A ladder of bounds on the lowest ¹Ag, ³B₃u and ¹B₃u levels of He₅⁸⁺ (flat bow tie, R = 1.25 bohr)

Two electrons move in the continuum around fixed nuclei: the equilateral triangles He(1)–He(2)–He(3) and He(1)–He(4)–He(5), of side R, point in opposite directions from He(1), in one plane, with He(2) on the same side as He(4), where R = 1.25. In atomic units Ĥ = h₁ + h₂ + 1/r₁₂, with h = −∇²/2 − 2/r_He(1) − 2/r_He(2) − 2/r_He(3) − 2/r_He(4) − 2/r_He(5). Energies omit the nuclear repulsion, 6·4/1.25 + 2·4/2.165 + 2·4/2.5 ≈ 26.095. The point group is D2h, with He(1) at (0, 0, 0) and He(2) at (−1.08, 0.63, 0) and the others placed by symmetry. In each of the sectors ¹Ag (totally symmetric), ³B₃u (transforming like x) and ¹B₃u, the levels are E₀ ≤ E₁ ≤ …, with each multiplet counted once. Enclose E₀.

Bounds are rounded outwards (lower ones and ρ down, upper ones up). Percentage gaps come from the printed numbers.

The simplest bound unites the centres. With the hydrogen-like g_A = −∇²/2 − 10/r_A, h = (1/5)g_He(1) + (1/5)g_He(2) + (1/5)g_He(3) + (1/5)g_He(4) + (1/5)g_He(5), so dropping the repulsion and filling each g's shells gives at least −100 for singlets (1s²) and −62.5 for triplets (1s 2s). The states of h below −2.79 are counted by the eigenvalues above 1 of its Birman–Schwinger kernel. Expanding that in 1925 Sturmians, with a bound on the rest, shows that eigenvalue number 21 is at most 0.957, so there are only 20: 5×ag + 4×b₃u + 3×b₂u + 2×b₁g + 3×b₁u + b₂g + b₃g + au. Gaussian orbitals |i⟩ approximate those, and ag + b₂g + b₃u + b₂u more allow for correlation. Bounds on their residuals prove h ≥ Σ eᵢ|i⟩⟨i| − 2.79(1 − P), where P projects on all 24. These are the main ones used below, with their radius about the centre of charge, their mean inverse distance from each kind of centre (which shows where they sit) and their e:

orbital | √⟨r²⟩ | ⟨1/r_He(1)⟩ | ⟨1/r_He(2)⟩ | e
1ag | 0.859 | 1.91 | 0.87 | −8.547
1b₃u | 1.26 | 0.92 | 1.02 | −7.339
1b₂u | 1.30 | 0.90 | 0.94 | −6.315
2ag | 1.31 | 1.43 | 0.94 | −6.162
1b₁g | 1.4 | 0.78 | 1.03 | −5.842
3ag | 1.7 | 0.80 | 0.62 | −4.288
2b₃u | 1.9 | 0.76 | 0.65 | −3.894

¹Ag has 6·7/2 (ag⊗ag) + 5·6/2 (b₃u⊗b₃u) + 4·5/2 (b₂u⊗b₂u) + 2·3/2 (b₁g⊗b₁g) + 3·4/2 (b₁u⊗b₁u) + 2·3/2 (b₂g⊗b₂g) + 1·2/2 (b₃g⊗b₃g) + 1·2/2 (au⊗au) = 60 configurations. ³B₃u has 6·5 (ag⊗b₃u) + 4·2 (b₂u⊗b₁g) + 3·2 (b₁u⊗b₂g) + 1·1 (b₃g⊗au) = 45 configurations. ¹B₃u has 6·5 (ag⊗b₃u) + 4·2 (b₂u⊗b₁g) + 3·2 (b₁u⊗b₂g) + 1·1 (b₃g⊗au) = 45 configurations. Without repulsion a configuration has its bare energy, the sum of its e. A state with an electron outside P is only known to lie above −8.547 − 2.79 = −11.337, a ceiling on every bound from these orbitals. Bazley's projection restores part of the repulsion: by Cauchy–Schwarz, 1/r₁₂ is at least the operator that is (Q r₁₂ Q)⁻¹ on a set Q of configurations and 0 elsewhere, so that replacement lowers every level.

Alone in Q, a configuration is lifted by 1/⟨r₁₂⟩, which is less than its true ⟨1/r₁₂⟩, while the others stay at their bare energies. The lowest few are:

sector | configuration | bare | ⟨r₁₂⟩ | bare + 1/⟨r₁₂⟩ | ⟨1/r₁₂⟩
¹Ag | (1ag)² | −8.547 − 8.547 = −17.094 | 1.099 | −16.18 | 1.22
¹Ag | 1ag 2ag | −8.547 − 6.162 = −14.709 | 1.350 | −13.97 | 1.17
¹Ag | (1b₃u)² | −7.339 − 7.339 = −14.678 | 1.605 | −14.05 | 0.895
¹Ag | 1ag 3ag | −8.547 − 4.288 = −12.835 | 1.732 | −12.26 | 0.742
³B₃u | 1ag 1b₃u | −8.547 − 7.339 = −15.886 | 1.671 | −15.29 | 0.684
³B₃u | 1b₃u 2ag | −7.339 − 6.162 = −13.501 | 2.018 | −13.01 | 0.615
³B₃u | 1ag 2b₃u | −8.547 − 3.894 = −12.441 | 1.963 | −11.93 | 0.629
³B₃u | 1b₂u 1b₁g | −6.315 − 5.842 = −12.157 | 2.218 | −11.71 | 0.496
¹B₃u | 1ag 1b₃u | −8.547 − 7.339 = −15.886 | 1.148 | −15.01 | 1.11
¹B₃u | 1b₃u 2ag | −7.339 − 6.162 = −13.501 | 1.249 | −12.70 | 1.07
¹B₃u | 1ag 2b₃u | −8.547 − 3.894 = −12.441 | 1.930 | −11.92 | 0.761
¹B₃u | 1b₂u 1b₁g | −6.315 − 5.842 = −12.157 | 1.323 | −11.40 | 1.06

With Q made of all configurations of the lowest orbitals (41 s in all), each sector's first two levels are bounded as follows:

orbitals | size of Q in ¹Ag | E₀ ≥ | E₁ ≥ | size of Q in ³B₃u | E₀ ≥ | E₁ ≥ | size of Q in ¹B₃u | E₀ ≥ | E₁ ≥
1 | 1 | −16.185 | −14.709 | 0 | −15.886 | −13.501 | 0 | −15.886 | −13.501
2 | 2 | −16.159 | −14.709 | 1 | −15.288 | −13.501 | 1 | −15.015 | −13.501
3 | 3 | −16.150 | −14.709 | 1 | −15.288 | −13.501 | 1 | −15.015 | −13.501
4 | 5 | −16.103 | −14.066 | 2 | −15.257 | −12.963 | 2 | −15.005 | −12.682
6 | 7 | −16.096 | −14.060 | 3 | −15.255 | −12.963 | 3 | −14.985 | −12.673
9 | 13 | −16.084 | −14.054 | 6 | −15.253 | −12.961 | 6 | −14.973 | −12.659
13 | 23 | −16.077 | −14.037 | 12 | −15.240 | −12.931 | 12 | −14.941 | −12.653
20 | 43 | −16.070 | −14.027 | 30 | −15.239 | −12.923 | 30 | −14.933 | −12.627
22 | 51 | −16.062 | −14.020 | 37 | −15.238 | −12.922 | 37 | −14.928 | −12.626
24 | 60 | −16.055 | −14.010 | 45 | −15.233 | −12.910 | 45 | −14.914 | −12.611

For a normalized ψ of K symmetrized correlated Gaussians, λ = ⟨Ĥ⟩ is an upper bound and r = (Ĥ − λ)ψ is the residual. If λ < ρ ≤ E₁, then (Ĥ − E₀)(Ĥ − ρ) ≥ 0, which gives Temple's E₀ ≥ λ − ‖r‖²/(ρ − λ). Even with half its kinetic energy, h is certified to stay above −11.3. So with T the electrons' kinetic energy and any s > 0, Ĥ + c ≥ (T + s)/2 for c = 22.6 + s/2. Dividing the product by Ĥ + c discounts the residual's short wavelengths, and gives the weighted bound E₀ ≥ λ − μ(ρ + c)/(ρ − λ) for a certified μ ≥ 2⟨r|(T + s)⁻¹|r⟩. Both norms are rounded up far enough to cover the rounding of λ.

¹Ag has ρ = −14.01, s = 5 and c = 25.1:

K | λ | ‖r‖² | μ | Temple's bound | weighted bound | seconds
2 | −15.755 | 11.3 | 0.413 | −22.24 | −18.380 | 0.2
4 | −15.909 | 8.17 | 0.144 | −20.22 | −16.750 | 0.4
8 | −15.964 | 5.74 | 0.0569 | −18.91 | −16.287 | 0.9
16 | −15.9861 | 3.35 | 0.0163 | −17.69 | −16.0776 | 1.9
32 | −15.9923 | 1.79 | 0.00300 | −16.896 | −16.0091 | 5.4
64 | −15.99345 | 0.735 | 0.000379 | −16.365 | −15.99557 | 17
128 | −15.993596 | 0.318 | 4.58×10⁻⁵ | −16.154 | −15.993853 | 55

In the last row ρ − λ = 1.983596, so the weighted bound subtracts 4.58×10⁻⁵·11.09/1.983596 ≤ 0.000257.

³B₃u has ρ = −12.91, s = 5 and c = 25.1:

K | λ | ‖r‖² | μ | Temple's bound | weighted bound | seconds
2 | −14.974 | 11.7 | 0.442 | −20.65 | −17.585 | 0.1
4 | −15.148 | 8.52 | 0.139 | −18.96 | −15.906 | 0.3
8 | −15.198 | 6.20 | 0.0487 | −17.91 | −15.458 | 0.8
16 | −15.2166 | 2.82 | 0.0105 | −16.44 | −15.2721 | 1.7
32 | −15.2204 | 1.30 | 0.00209 | −15.784 | −15.2315 | 5.1
64 | −15.22120 | 0.632 | 0.000257 | −15.495 | −15.22256 | 16
128 | −15.221300 | 0.284 | 3.22×10⁻⁵ | −15.345 | −15.221470 | 61

In the last row ρ − λ = 2.311300, so the weighted bound subtracts 3.22×10⁻⁵·12.19/2.311300 ≤ 0.000170.

¹B₃u has ρ = −12.611, s = 5 and c = 25.1:

K | λ | ‖r‖² | μ | Temple's bound | weighted bound | seconds
2 | −14.567 | 12.4 | 0.492 | −20.91 | −17.709 | 0.2
4 | −14.768 | 9.45 | 0.162 | −19.15 | −15.706 | 0.4
8 | −14.822 | 5.73 | 0.0566 | −17.42 | −15.142 | 0.9
16 | −14.8448 | 3.84 | 0.0149 | −16.57 | −14.9282 | 2.2
32 | −14.8503 | 1.71 | 0.00295 | −15.614 | −14.8668 | 5.1
64 | −14.85146 | 0.832 | 0.000415 | −15.223 | −14.85378 | 16
128 | −14.851609 | 0.336 | 5.76×10⁻⁵ | −15.002 | −14.851931 | 57

In the last row ρ − λ = 2.240609, so the weighted bound subtracts 5.76×10⁻⁵·12.489/2.240609 ≤ 0.000322.

Here are the lower bounds together. In brackets is each one's gap to the best upper bound, relative to the ionization energy (the ion's ground energy, from a separate trial function, less this level's upper bound: −8.545 + 15.993 = 7.448 for ¹Ag, −8.545 + 15.221 = 6.676 for ³B₃u, −8.545 + 14.851 = 6.306 for ¹B₃u).

method | ¹Ag | ³B₃u | ¹B₃u
united centres | −100 (1128%) | −62.5 (708%) | −100 (1350%)
bare | −17.094 (15%) | −15.886 (10%) | −15.886 (16%)
Bazley, one configuration | −16.185 (2.6%) | −15.288 (1.0%) | −15.015 (2.6%)
Bazley, 24 orbitals | −16.055 (0.82%) | −15.233 (0.18%) | −14.914 (0.99%)
Temple | −16.154 (2.2%) | −15.345 (1.9%) | −15.002 (2.4%)
weighted | −15.993853 (0.0035%) | −15.221470 (0.0025%) | −14.851931 (0.0051%)
E₀ ∈ | [−15.993853, −15.993596] | [−15.221470, −15.221300] | [−14.851931, −14.851609]

³B₃u − ¹Ag is in [0.772126, 0.772553], and the first row whose bound on ³B₃u proves that order is "bare". ¹B₃u − ¹Ag is in [1.141665, 1.142244], and the first row whose bound on ¹B₃u proves that order is "bare". Adding at least 26.095 for the centres puts ¹Ag above 10.101, at least 14.101 above separated ground-state He⁺ + He⁺ + He²⁺ + He²⁺ + He²⁺ (−2 − 2 = −4). Adding at least 26.095 for the centres puts ³B₃u above 10.873, at least 14.873 above separated ground-state He⁺ + He⁺ + He²⁺ + He²⁺ + He²⁺. The lowest triplet is ³B₃u, as the same methods give ³B₂u ≥ −14.179, ³Ag ≥ −13.997, ³B₁g ≥ −13.720 and at least −13.077 in every other sector. The last trial functions have these means, which are not bounds (Σ runs over the electrons, and equivalent centres are averaged):

state | kinetic energy | r₁₂ | 1/r₁₂ | Σ1/r_He(1) | Σ1/r_He(2)
¹Ag | 3.978 | 1.30 | 0.989 | 3.380 | 1.775
³B₃u | 4.681 | 1.77 | 0.642 | 2.668 | 1.901
¹B₃u | 4.778 | 1.27 | 0.966 | 2.866 | 1.858